Weighted cluster bounds for the t–J model on the square lattice with flux π at n = 1/3

Spin-½ electrons move on an infinite two-dimensional lattice with sites A and B in each cell, and the operators c are projected so that no site is doubly occupied. Each cell's bonds, with the far end's cell offset in brackets, are of two types:
  α: A–B, B–A(1,0), with t = 1
  β: A–A(0,1), with t = 1; B–B(0,1), with t = −1
Each site has four bonds.

  H = Σ_bonds [−t T_ij + J(S_i·S_j − (1/4) n_i n_j)],

with T_ij = Σ_σ (c†_iσ c_jσ + h.c.), n_i = n_i↑ + n_i↓ and S_i the spin at i. Here J = 1. There are n = 1/3 electrons per site, or 2/3 per cell, and e is the ground-state energy per site. How well do clusters of 2 to 10 sites bound e from below?

Bounds are rounded outwards (lower ones down, upper ones up). Unless stated otherwise, gaps and percentages come from the printed numbers.

Single bonds. Sharing each site's terms equally among its bonds writes H − μ Σ n_i, with μ = −4, as a sum of two-site operators h.
  α, 2 per cell: h = −T_12 + S_1·S_2 − 0.25 n_1 n_2 + (n_1 + n_2). With N = 0 to 2 electrons the lowest levels are 0, 0 and 1.
  β, 2 per cell: the same h as α.
A cell has ⟨Σ n_i⟩ = 2/3, so e ≥ [2 × (0) + 2 × (0) − 4 × 2/3]/2 ≥ −1.3334.

Upper bounds come from trial states. Uncorrelated sites, filled at random, have energy −1/18. A Fermi sea with one fixed spin direction on each site (a net spin of 0.17 per site) gives e ≤ −0.7483. Separate strips holding 7/8 of the bonds, in matrix-product states of bond dimension 50, give e ≤ −0.7170. A gap is the distance from a lower bound to −0.7483, relative to the energy −1/18 + 0.7483 ≈ 0.6927 gained over the uncorrelated sites.

Anderson's clusters. Averaging a ground state over the lattice's symmetries keeps its energy and gives equivalent terms equal means. All sites are equivalent. Symmetries may change signs of c, so within a type a hopping on a bond of opposite t counts with a minus sign. So if a cluster operator h has the same total coefficient, for each type of term, as one cell of H − μ Σ n_i, then 2e − (2/3)μ = ⟨h⟩, which is at least the lowest level λ of h over all sectors of particle number and Sᶻ. Each bound has its own best μ, and a cluster's means refer to a mixture of the lowest states of h with the right density. The table gives the lower bound on e when each total is shared equally, and when the shares are optimized. Sites are named by position, so B10 is site B of cell (1,0).
row | sites | shape | bonds | largest sector | equal weights | optimized | gap | seconds
(a) | A00 B00 A01 | path | 1α 1β | 6 | −1.4143 | −1.3334 | 84% | <0.1
(b) | A00 B00 A01 B01 | 4-ring | 2α 2β | 12 | −0.9429 | −0.9429 | 28% | <0.1
(c) | A00 B00 B01 A10 | star | 2α 1β | 12 | −1.3950 | −1.2385 | 71% | <0.1
(d) | A00 B00 A01 B01 A02 | 4-ring, one dangling site | 2α 3β | 30 | −1.0879 | −0.9429 | 28% | 0.1
(e) | B00 A01 B01 B02 A11 | star | 2α 2β | 30 | −1.3334 | −1.2043 | 66% | <0.1
(f) | A00 B00 A01 B01 A02 B02 | two 4-rings | 3α 4β | 90 | −0.9719 | −0.9315 | 26% | 0.2
(g) | A00 B00 A01 B01 B02 A11 | 4-ring, two dangling sites | 3α 3β | 90 | −1.1381 | −0.9429 | 28% | 0.2
(h) | A00 B00 A01 B01 A02 B02 A11 | two 4-rings, one dangling site | 4α 4β | 210 | −1.0376 | −0.9268 | 26% | 0.4
(i) | A00 B00 A01 B01 A02 B02 A10 A11 | three 4-rings | 5α 5β | 560 | −0.9735 | −0.9128 | 24% | 2
(j) | B00 A01 B01 A02 B02 B03 A11 A12 | two 4-rings, two dangling sites | 4α 5β | 560 | −1.0966 | −0.9206 | 25% | 0.6
(k) | A00 B00 A01 B01 A02 B02 A10 A11 A12 | four 4-rings | 6α 6β | 1680 | −0.9595 | −0.9045 | 23% | 1
(l) | A00 B00 A01 B01 A02 B02 B03 A11 A12 | three 4-rings, one dangling site | 5α 6β | 1680 | −1.0295 | −0.9069 | 23% | 5
(m) | A00 B00 A01 B01 A02 B02 B03 A10 A11 A12 | four 4-rings, one dangling site | 6α 7β | 4200 | −0.9900 | −0.8965 | 21% | 8
(n) | B00 A01 B01 A02 B02 B03 A10 A11 B11 A12 | three 4-rings, two dangling sites | 6α 6β | 4200 | −1.0435 | −0.9014 | 22% | 24
With equal weights (d), (e), (f), (g), (h), (i), (j), (k), (l), (m) and (n) each lose to some smaller cluster. Optimized, (f) with 6 sites beats every equal-weight row.

Number the sites as listed, from 1. Row (c) has bonds α 12 24, β 23. Its optimized weights, at μ = −2.78, round to
  h = −2(T_12 + T_24)/2 + 2 T_23 + 2(S_1·S_2 + S_2·S_4)/2 + 2 S_2·S_3 − 0.5(n_1 n_2 + n_2 n_4)/2 − 0.5 n_2 n_3 + 1.11(n_1 + n_4)/2 + 3.04 n_2 + 1.41 n_3.
With 0, 1, 2, … electrons the lowest levels are about 0.00, −0.624, −0.623, 0.22, 2.78. The proved minimum gives e ≥ [−0.6237 − 2.78 × 2/3]/2 ≥ −1.2386. A separate certificate, not shown, has less rounded coefficients, and its own minimum over all particle numbers gives −1.2385.

Row (d) has bonds α 12 34, β 13 24 35. Its optimized weights, at μ = −2.83, round to
  h = −T_12 − T_34 − T_13 + T_24 + 1.01 S_1·S_2 + 0.99 S_3·S_4 + 1.37 S_1·S_3 + 0.67 S_2·S_4 − 0.04 S_3·S_5 − 0.25 n_1 n_2 − 0.25 n_3 n_4 − 0.34 n_1 n_3 − 0.17 n_2 n_4 + 0.01 n_3 n_5 + 1.41 n_1 + 1.41 n_2 + 1.42 n_3 + 1.42 n_4.
The levels are about 0.000, −0.003, −0.003, 0.002, 0.99, 2.64. The proved minimum gives e ≥ [−0.0028 − 2.83 × 2/3]/2 ≥ −0.9448. A separate certificate with less rounded coefficients gives −0.9429.

Row (f) has bonds α 12 34 56, β 13 24 35 46. Its optimized weights, at μ = −2.438, round to
  h = −1.076(T_12 + T_56)/2 − 0.924 T_34 − (T_13 + T_35)/2 + (T_24 + T_46)/2 + (S_1·S_2 + S_5·S_6)/2 + S_3·S_4 + (S_1·S_3 + S_3·S_5)/2 + (S_2·S_4 + S_4·S_6)/2 − 0.258(n_1 n_2 + n_5 n_6)/2 − 0.242 n_3 n_4 − 0.25(n_1 n_3 + n_3 n_5)/2 − 0.25(n_2 n_4 + n_4 n_6)/2 + 1.163(n_1 + n_5)/2 + 1.163(n_2 + n_6)/2 + 1.275 n_3 + 1.275 n_4.
The levels are about 0.00, −0.17, −0.238, −0.223, 0.31, 1.07, 2.07. The proved minimum gives e ≥ [−0.2380 − 2.438 × 2/3]/2 ≥ −0.9317. A separate certificate with less rounded coefficients gives −0.9315.

Row (k) has bonds α 12 27 34 48 56 69, β 13 24 35 46 78 89. In its certificate, at μ = −2.21, h is the sum over rows of the coefficient times the average of the operators.
operators | equal share | mean at equal shares (uncertified) | optimized coefficient, rounded
T_ij on α bonds, total −2:
  T_12, T_27, T_56, T_69 | 2/3 | 0.46 | −1.02
  T_34, T_48 | 1/3 | 0.45 | −0.98
T_ij on β bonds, total −2:
  T_13, T_35, T_78, T_89 | 2/3 | 0.46 | −1.02
  −T_24, −T_46 | 1/3 | 0.45 | −0.98
S_i·S_j on α bonds, total 2:
  S_1·S_2, S_2·S_7, S_5·S_6, S_6·S_9 | 2/3 | −0.01 | 0.69
  S_3·S_4, S_4·S_8 | 1/3 | −0.002 | 1.31
n_i n_j on α bonds, total −0.5:
  n_1 n_2, n_2 n_7, n_5 n_6, n_6 n_9 | 2/3 | 0.04 | −0.1
  n_3 n_4, n_4 n_8 | 1/3 | 0.14 | −0.4
S_i·S_j on β bonds, total 2:
  S_1·S_3, S_3·S_5, S_7·S_8, S_8·S_9 | 2/3 | −0.01 | 0.69
  S_2·S_4, S_4·S_6 | 1/3 | −0.002 | 1.31
n_i n_j on β bonds, total −0.5:
  n_1 n_3, n_3 n_5, n_7 n_8, n_8 n_9 | 2/3 | 0.04 | −0.1
  n_2 n_4, n_4 n_6 | 1/3 | 0.14 | −0.4
n_i, total 4.42:
  n_1, n_5, n_7, n_9 | 4/9 | 0.25 | 0.88
  n_2, n_6 | 2/9 | 0.36 | 1.1
  n_3, n_8 | 2/9 | 0.36 | 1.1
  n_4 | 1/9 | 0.53 | 1.34
The levels are about 0.00, −0.15, −0.26, −0.335, −0.296, −0.13, 0.06, 0.60, 1.18, 1.91. The proved minimum gives e ≥ [−0.3355 − 2.21 × 2/3]/2 ≥ −0.9045. Equal weights let ⟨n_4⟩ exceed ⟨n_1⟩ by 0.28, and the optimum brings both to about 0.33.

Reweighting (k) gains 0.0550, or 26% of its gap at equal weights. By the unrounded bounds of separate runs, reweighting only n_i gives 76% of that gain, only n_i n_j gives 64%, only S_i·S_j gives 2% and only T_ij gives under 1%. Reweighting all but n_i gives 71%, all but n_i n_j gives 99%, all but S_i·S_j gives 96% and all but T_ij gives 87%.

The gap 0.1562 of (k) splits among the terms of H by the difference of their uncertified means (each T as on the first bond of its type):
term | coefficient per site | mean in the bound | in the best trial state | part of the gap
T_ij on α bonds | −1 | 0.43570 | 0.37418 | 0.0615
T_ij on β bonds | −1 | 0.43564 | 0.37418 | 0.0615
S_i·S_j on α bonds | 1 | −0.00152 | 0.01903 | 0.0206
n_i n_j on α bonds | −0.25 | 0.06005 | 0.07611 | −0.0040
S_i·S_j on β bonds | 1 | −0.00152 | 0.01903 | 0.0206
n_i n_j on β bonds | −0.25 | 0.06007 | 0.07611 | −0.0040

Result: −0.8965 ≤ e ≤ −0.7483, a gap of 21%. The lower bound comes from row (m), by a separate certificate that is not shown.